H at the focus of a paraboloid and in an electric field of 0.3: a lower bound from the local energy, built term by term

An electron moves at distance r from a nucleus of charge 1 fixed at the origin. An electric field of 0.3 is parallel to z. A hard wall confines it to r − z ≤ 0.6. E is the ground-state energy. In atomic units
  H = −∇²/2 + V, with V = 3z/10 − 1/r.
A large variational calculation gives E ≈ 1.49980 (computed). The task is to prove a lower bound without a basis set.

The configurations are |z| ≤ r with r − z ≤ 0.6. The lowest state is unique and has no nodes, so it is a function of r and z. With Δ = ∇²,
  |∇r|² = 1, |∇z|² = 1, ∇r·∇z = z/r, Δr = 2/r, Δz = 0.

The local energy of φ = exp(−S) is
  W = Hφ/φ = V + ΔS/2 − |∇S|²/2.
For any state ψ of this form, integration by parts gives ⟨ψ|H − W|ψ⟩ = ∫|∇ψ − ψ∇φ/φ|²/2 ≥ 0, so E ≥ inf W (Barta's inequality). Here S must be finite inside the region. It may have cusps, but no kink across a surface, which would add a delta function to W. W is concave in the coefficients of S, so optimizing them is a convex problem with one constraint for each configuration, and only a few constraints are active. Adding a multiple of f to S changes W at the rate Δf/2 − ∇S·∇f. It can raise the best bound by at most its coefficient times the sum of these rates, weighted by the active constraints' Lagrange multipliers. Limits are for ε → 0⁺. Where W diverges, the constraint is that its leading coefficient is not negative, and the rates are those of that coefficient. The rates use the printed coefficients. Multipliers and optimized values are only computed. The multipliers add up to 1, apart from those where W diverges, and negligible ones are left out. “Proved” means that W ≥ the bound, with its denominators cleared, was verified rigorously for all configurations by Bernstein subdivision. Proved bounds are rounded down, and the gaps and their percentages come from the bounds and E as printed.

Start with S = αr + βz + γ ln(0.6 − r + z), for which
  W = (α − 1)/r + 3z/10 − γ/(r(0.6 − r + z)) − γ/(0.6 − r + z)² + γz/(r(0.6 − r + z)²) − (α − γ/(0.6 − r + z))²/2 − (β + γ/(0.6 − r + z))²/2 − z(α − γ/(0.6 − r + z))(β + γ/(0.6 − r + z))/r.
With γ = −1, β = −0.5 and α = 0.8, E ≥ 1.26 is proved, which leaves a gap of 0.24 to the computed E.
At the optimum, the active constraints are:
  (1) r = 2.24, z = 2.08 (at 22° to +z): multiplier 1
  (2) r = 0.3, z = 2ε − 0.3 (at the wall, along −z): ε²W → −γ²/2 − γ/2, multiplier 0.8

Each new term comes from a scan of simple ones, with constants sized from the variational wave function. Every candidate in turn is added, with all the coefficients roughly optimized, and one is picked by how much of the gap it closes, with a penalty for a long Δf. The other candidates shown are sampled afterwards, favouring those that gain, but leaving out any that beat it or nearly tie. Pairs of the candidates shown are tried too, though some may be skipped. A pair is kept only if it looks clearly better than those tried that include the term picked and have no tiny coefficient. The search also tries dropping a term that it added earlier, or changing any constant in it. These tries are reported only when they are adopted.

Round 1. About 40 candidates are tried for a term δf, including these:
  f = (r − z)³, Δf = 18r + 18z²/r − 36z.
  f = ln(5 + r + z), Δf = 10/(r(5 + r + z)²).
  f = z/(30 + r²), Δf = 8r²z/(30 + r²)³ − 10z/(30 + r²)².
  f = z²/(1 + r)², Δf = 2/(1 + r)² − 12z²/(r(1 + r)³) + 6z²/(1 + r)⁴.
  f = z², Δf = 2. It makes ε²W → −2δ² at r = 1/ε, z = 1/ε, so δ = 0.
Two more from the sample are left out, because their weighted sums of rates are unreliable.
With all the coefficients optimized again:
  f | rates at (1), (2) | weighted sum | best δ | bound
  (r − z)³ | 0.071, 0 | 0.071 | 0.21 | 1.279
  ln(5 + r + z) | −0.036, 0 | −0.036 | −9.8 | 1.468
  z/(30 + r²) | −0.0060, 0 | −0.006 | −42 | 1.429
  z²/(1 + r)² | −0.033, 0 | −0.033 | −4.1 | 1.319
Keep ln(5 + r + z), so that S = αr + βz + γ ln(0.6 − r + z) + δ ln(5 + r + z).
With δ = −9.8, γ = −1, β = 0.44 and α = 1.75, E ≥ 1.467 is proved, which leaves a gap of 0.033.
At the optimum, the active constraints are:
  (1) r = 3.08, z = 2.92 (at 19° to +z): multiplier 0.83
  (2) r = 1.04, z = 0.88 (at 32° to +z): multiplier 0.17
  (3) r = 0.3, z = 2ε − 0.3 (at the wall, along −z): ε²W → −γ²/2 − γ/2, multiplier 0.79

Round 2. About 35 candidates are tried for a term ηf, including these:
  f = z³/(10 + r)², Δf = 6z/(10 + r)² − 16z³/(r(10 + r)³) + 6z³/(10 + r)⁴.
  f = (r − z)⁴, Δf = 32(r − z)³/r.
  f = (r − z)³.
One more from the sample is left out, because its weighted sum of rates is unreliable.
With all the coefficients optimized again:
  f | rates at (1), (2), (3) | weighted sum | best η | bound
  z³/(10 + r)² | 0.00038, 0.038, 0 | 0.0068 | 0.52 | 1.471
  (r − z)⁴ | 0.016, 0.048, 0 | 0.021 | 0.27 | 1.474
  (r − z)³ | 0.051, 0.15, 0 | 0.068 | 0.22 | 1.481
Keep (r − z)³, so that S = αr + βz + γ ln(0.6 − r + z) + δ ln(5 + r + z) + η(r − z)³.
With η = 0.2, δ = −9.9, γ = −0.996, β = 0.422 and α = 1.776, E ≥ 1.4808 is proved, which leaves a gap of 0.019.
At the optimum, the active constraints are:
  (1) r = 3.07, z = 2.93 (at 17° to +z): multiplier 0.8192
  (2) r = 1.07, z = 0.93 (at 30° to +z): multiplier 0.17
  (3) r = 1.255, z = 0.745 (at 54° to +z): multiplier 0.01
  (4) r = 3.24, z = 2.74 (at 32° to +z): multiplier 0.0008

Round 3. About 35 candidates are tried for a term ζf, including these:
  f = ln(2 + r + z), Δf = 4/(r(2 + r + z)²).
  f = 1/(0.5 + r − z), Δf = −2/(r(0.5 + r − z)²) + 4/(0.5 + r − z)³ − 4z/(r(0.5 + r − z)³).
  f = ln(1 + r² − z²), Δf = 4/(1 + r² − z²)².
  f = r² − z², Δf = 4.
With all the coefficients optimized again:
  f | rates at (1), (2), (3), (4) | weighted sum | best ζ | bound
  ln(2 + r + z) | −0.0871, 0.411, 0.351, −0.0816 | 0.0020 | 0.93 | 1.4823
  1/(0.5 + r − z) | 0.19, 0.54, 9.5, 3.3 | 0.35 | 0.021 | 1.4881
  ln(1 + r² − z²) | −0.32, 0.18, −8.8, −5.0 | −0.32 | −0.0097 | 1.4837
  r² − z² | 0.33, 0.67, −17, −18 | 0.20 | no gain (meaning under about 1% of what is left to gain)
Keep 1/(0.5 + r − z), so that S = αr + βz + γ ln(0.6 − r + z) + δ ln(5 + r + z) + η(r − z)³ + ζ/(0.5 + r − z).
With ζ = 0.021, η = 0.15, δ = −10, γ = −0.996, β = 0.377 and α = 1.8387, E ≥ 1.4877 is proved, which leaves a gap of 0.012.
At the optimum, the active constraints are:
  (1) r = 3.09, z = 2.91 (at 20° to +z): multiplier 0.83
  (2) r = 1, z = 1 (along +z): multiplier 0.13
  (3) r = 1.09, z = 0.91 (at 33° to +z): multiplier 0.03
  (4) r = 1.23, z = 0.73 (at 54° to +z): multiplier 0.01
Constraint (2) lies on r = ℓ, z = ℓ for some ℓ, where
  W = (3α − 5γ − 12ζ − 3)/(3ℓ) + 3ℓ/10 + δ/(ℓ(5 + 2ℓ)) − 2δ/(5 + 2ℓ)² − (α + β + 2δ/(5 + 2ℓ))²/2.

Round 4. About 35 candidates are tried for a term κf, including these:
  f = (r − z)⁴.
  f = z³/(10 + r)³, Δf = 6z/(10 + r)³ − 24z³/(r(10 + r)⁴) + 12z³/(10 + r)⁵.
  f = z/(10 + r²), Δf = 8r²z/(10 + r²)³ − 10z/(10 + r²)².
  f = 1/(0.1 + r − z), Δf = −2/(r(0.1 + r − z)²) + 4/(0.1 + r − z)³ − 4z/(r(0.1 + r − z)³).
  f = z²/(10 + r), Δf = 2/(10 + r) − 6z²/(r(10 + r)²) + 2z²/(10 + r)³.
  f = r²/(1 + r), Δf = 6/(1 + r) − 6r/(1 + r)² + 2r²/(1 + r)³.
  f = ln(2 + r + z).
The rates are left out, because not all their weighted sums are reliable.
With all the coefficients optimized again:
  f | best κ | bound
  (r − z)⁴ | −0.10 | 1.4890
  z³/(10 + r)³ | no gain
  z/(10 + r²) | 1.8 | 1.4909
  1/(0.1 + r − z) | −0.00018 | 1.4888
  z²/(10 + r) | no gain
  r²/(1 + r) | no gain
  ln(2 + r + z) | 0.95 | 1.4892
Keep z/(10 + r²), so that S = αr + βz + γ ln(0.6 − r + z) + δ ln(5 + r + z) + η(r − z)³ + ζ/(0.5 + r − z) + κz/(10 + r²).
With κ = 2, ζ = 0.017, η = 0.12, δ = −11.4, γ = −0.9967, β = 0.415 and α = 2.0504, E ≥ 1.4907 is proved, which leaves a gap of 0.0091.
At the optimum, the active constraints are:
  (1) r = 3.23, z = 3.03 (at 20° to +z): multiplier 0.51
  (2) r = 2.4, z = 2.4 (along +z): multiplier 0.31
  (3) r = 0.98, z = 0.82 (at 33° to +z): multiplier 0.14
  (4) r = 4.6, z = 4.1 (at 27° to +z): multiplier 0.04

Round 5. About 35 candidates are tried for a term νf, including these:
  f = z²/(10 + r)², Δf = 2/(10 + r)² − 12z²/(r(10 + r)³) + 6z²/(10 + r)⁴.
  f = z³/(10 + r)².
  f = (r − z)⁴.
  f = ln(0.2 + r² − z²), Δf = 20/(1 + 5r² − 5z²)².
  f = z³/(10 + r)³.
  f = ln(2 + r² − z²), Δf = 8/(2 + r² − z²)².
One more from the sample is left out, because its weighted sum of rates is unreliable.
With all the coefficients optimized again:
  f | rates at (1), (2), (3), (4) | weighted sum | best ν | bound
  z²/(10 + r)² | −0.0038, −0.0047, 0.021, 0.036 | 0.00099 | 0.67 | 1.4912
  z³/(10 + r)² | 0.0033, 0.0075, 0.036, 0.21 | 0.017 | 0.26 | 1.4942
  (r − z)⁴ | 0.027, 0, 0.051, −0.74 | −0.0087 | −0.087 | 1.4916
  ln(0.2 + r² − z²) | −1.6, 10, −1.4, −4.6 | 1.9 | 0.00060 | 1.4914
  z³/(10 + r)³ | −0.000097, −0.00013, 0.0032, 0.016 | 0.0010 | 3.8 | 1.4932
  ln(2 + r² − z²) | −0.44, 1, 0.10, −3.2 | −0.028 | no gain
Keep z³/(10 + r)², so that S = αr + βz + γ ln(0.6 − r + z) + δ ln(5 + r + z) + η(r − z)³ + ζ/(0.5 + r − z) + κz/(10 + r²) + νz³/(10 + r)².
With ν = 0.26, κ = 2.6, ζ = 0.015, η = 0.13, δ = −11.53, γ = −0.997, β = 0.3685 and α = 2.092, E ≥ 1.4939 is proved, which leaves a gap of 0.0059.
At the optimum, the active constraints are:
  (1) r = 3.8, z = 3.62 (at 18° to +z): multiplier 0.334
  (2) r = 2.34, z = 2.24 (at 17° to +z): multiplier 0.28
  (3) r = 2.4, z = 2.4 (along +z): multiplier 0.26
  (4) r = 1.02, z = 0.78 (at 40° to +z): multiplier 0.11
  (5) r = 4.77, z = 4.27 (at 26° to +z): multiplier 0.01
  (6) r = 0.9, z = 0.4 (at 64° to +z): multiplier 0.006

Round 6. About 30 candidates are tried for a term τf, including these:
  f = r²/(3 + r), Δf = 6/(3 + r) − 6r/(3 + r)² + 2r²/(3 + r)³.
  f = (r − z)⁴.
  f = rz, Δf = 4z/r. It makes ε²W → −2τ² at r = 1/ε, z = 1/ε, so τ = 0.
  f = z/(3 + r²), Δf = 8r²z/(3 + r²)³ − 10z/(3 + r²)².
  f = z²/(10 + r).
  f = z³/(10 + r)³.
With all the coefficients optimized again:
  f | rates at (1), (2), (3), (4), (5), (6) | weighted sum | best τ | bound
  r²/(3 + r) | −0.376, 0.187, 0.223, 0.493, −1.45, −1.55 | 0.015 | 0.23 | 1.4960
  (r − z)⁴ | 0.018, 0.0059, 0, 0.13, −0.71, −3.8 | −0.0079 | −0.075 | 1.4946
  z/(3 + r²) | 0.022, −0.042, −0.068, 0.19, 0.12, 1.9 | 0.011 | 0.046 | 1.4945
  z²/(10 + r) | −0.17, 0.044, −0.025, 0.28, 0.37, 0.59 | −0.013 | −0.15 | 1.4953
  z³/(10 + r)³ | −0.0035, 0.0016, −0.00016, 0.0034, 0.016, 0.0034 | −0.00021 | −13 | 1.4956
Keep r²/(3 + r), so that S = αr + βz + γ ln(0.6 − r + z) + δ ln(5 + r + z) + η(r − z)³ + ζ/(0.5 + r − z) + κz/(10 + r²) + νz³/(10 + r)² + τr²/(3 + r).
With τ = 0.2, ν = 0.48, κ = 2.2, ζ = 0.017, η = 0.13, δ = −10.44, γ = −0.9968, β = 0.247 and α = 1.8364, E ≥ 1.4959 is proved, which leaves a gap of 0.0039.

In all, S = 1.8364r + 0.247z − 0.9968 ln(0.6 − r + z) − 10.44 ln(5 + r + z) + 0.13(r − z)³ + 0.017/(0.5 + r − z) + 2.2z/(10 + r²) + 0.48z³/(10 + r)² + 0.2r²/(3 + r)
gives E ≥ 1.4959. The gap is 1.6% of the first one. Optimized, all the terms give 1.4960, and leaving out one that was added earlier would give:
  without ln(5 + r + z): 1.472
  without (r − z)³: 1.4894
  without 1/(0.5 + r − z): 1.4906
  without z/(10 + r²): 1.4896
  without z³/(10 + r)²: 1.4912